Ground state of 27 particles with the Coulomb repulsion 1/r on a cone

27 identical classical particles lie on the cone z = 0.5ρ, ρ ≤ 1 (ρ is the distance from the z axis). Each of the 351 pairs adds v = 1/r, with r the straight-line distance. Enclose the lowest energy E₀ over all configurations.

Bounds, including the cost of any other n, are rounded outwards (lower ones down, upper ones up). Gaps come from the printed bounds.

The tangent in r² at r = 1.44 gives v ≥ 1.0416 − 0.16745r² (rounded outwards). All points lie in a ball of squared radius 1, so Σ_pairs r² ≤ 729, and E₀ ≥ 243. A regular 27-gon at ρ = 1 has the distances 0.232, 0.461, 0.684, 0.898, 1.099, 1.286, 1.455, 1.604, 1.732, 1.836, 1.916, 1.97, 1.997. Unrounded, they give v = 4.31, 2.17, 1.46, 1.11, 0.910, 0.778, 0.687, 0.623, 0.577, 0.545, 0.522, 0.508, 0.501, so E₀ ≤ 397.0.

The best of 600 numerical descents (point group Cs), with its particles grouped by place on the meridian, and with distances and energies from the unrounded positions:
particles | ρ | z | azimuths φ (°) | nearest r | Σv within
1 | 0 | 0 | – | 0.572 | 0
5 | 0.511 | 0.256 | 14 86 158 230 302 | 0.55 | 13.4596
21 | 1 | 0.5 | 0 17 34 52 69 86 103 120 137 154 172 189 206 223 240 257 274 291 309 326 343 | 0.297 | 222.4858
Pairs between rows add 8.7466 (1 with 2), 18.7830 (1 with 3), 107.6165 (2 with 3). The total, verified and rounded up, gives E₀ ≤ 371.092.

Let K(x, x′) = Σ_m K_m(s, s′) cos m(φ − φ′), s being the place on the meridian. If each K_m is a positive semidefinite form in a few functions of s, then Σ_ij K, with i = j included, is a sum of squares. Subtracting it and sharing the one-body terms among the pairs gives E₀ ≥ 351 min [v − 2K(x, x′) + W(x) + W(x′)] with W = −K(x, x)/26. With functions adapted to the trial configuration above, a semidefinite program picks K at sampled positions, and the minimum is then bounded rigorously on small cells that cover all positions. Its dual, the relaxed optimum, is a pair distribution that no configuration need have. The table gives its (uncertified) particle count and mean z in zones cut midway between the rows above. Gaps are relative to 27a|v′(a)| = 90.9, with a = 0.297 the median nearest distance.
functions for m = 0, 1, … | relaxed optimum | lower bound | gap | seconds
4 2 2 1 1 | 1.02 at ≈0, 0.03 at 0.25, 25.95 at 0.5 | 325.1 | 51% | 5.9
5 3 3 2 2 1 1 1 | 1.11 at 0.04, 2.26 at 0.22, 23.63 at 0.5 | 354.0 | 19% | 7.0
7 5 4 4 3 3 2 2 1 1 1 1 | 1 at ≈0, 4.21 at 0.25, 21.79 at 0.5 | 367.01 | 4.5% | 7.6
9 7 6 6 5 5 4 4 4 3 3 2 2 1 1 1 1 1 | 1 at ≈0, 5.16 at 0.26, 20.84 at 0.5 | 370.912 | 0.20% | 18
12 10 9 8 8 7 7 6 6 5 5 5 4 4 3 3 3 2 2 2 1 1 1 1 1 | 1 at ≈0, 5.26 at 0.26, 20.74 at 0.5 | 370.995 | 0.11% | 28

A harmonic costs nothing on a thin ring where its own sum vanishes. On the trial's largest row, the unrounded angles give Σ_ij cos m(φ − φ′) = 1×10⁻⁹, 0, 0, 0, 0.01, 3×10⁻⁸, 0, 0, 0, 2×10⁻⁵, 4×10⁻⁵, 0, 0, 0 for m = 1 to 14. Of the best kernel's gap of 0.097 (with shares from unrounded values), 18% is the trial's Σ_ij K, led by m = 0 (16%). Passing from sampled positions to whole cells loses 69%, and the rest is pairs above the minimum.

The number n of particles with z < 0.375 is 6 in the trial and 6.26 in the best kernel's relaxed optimum. Once n is fixed, pairs with two, one or no particles there can have separate minima. For n = 6 a new kernel gives 15 × 0.9801154 + 126 × 1.0634542 + 210 × 1.0587813 ≥ 371.041. One more kernel is made for n = 0 to 5 together and one for n = 7 to 27 together (84 s in all), and each n takes the best bound from any kernel, the earlier ones included:
n | E, at least
0 to 3 | 373.991
4 | 373.081
5 | 371.890
6 | 371.041
7 | 371.250
8 | 371.950
9 to 27 | 372.707
Every ground state thus has n = 6, and any other n costs at least 0.15 more. In all, 371.041 ≤ E₀ ≤ 371.092, a gap of 0.056% against the tangent's 141%.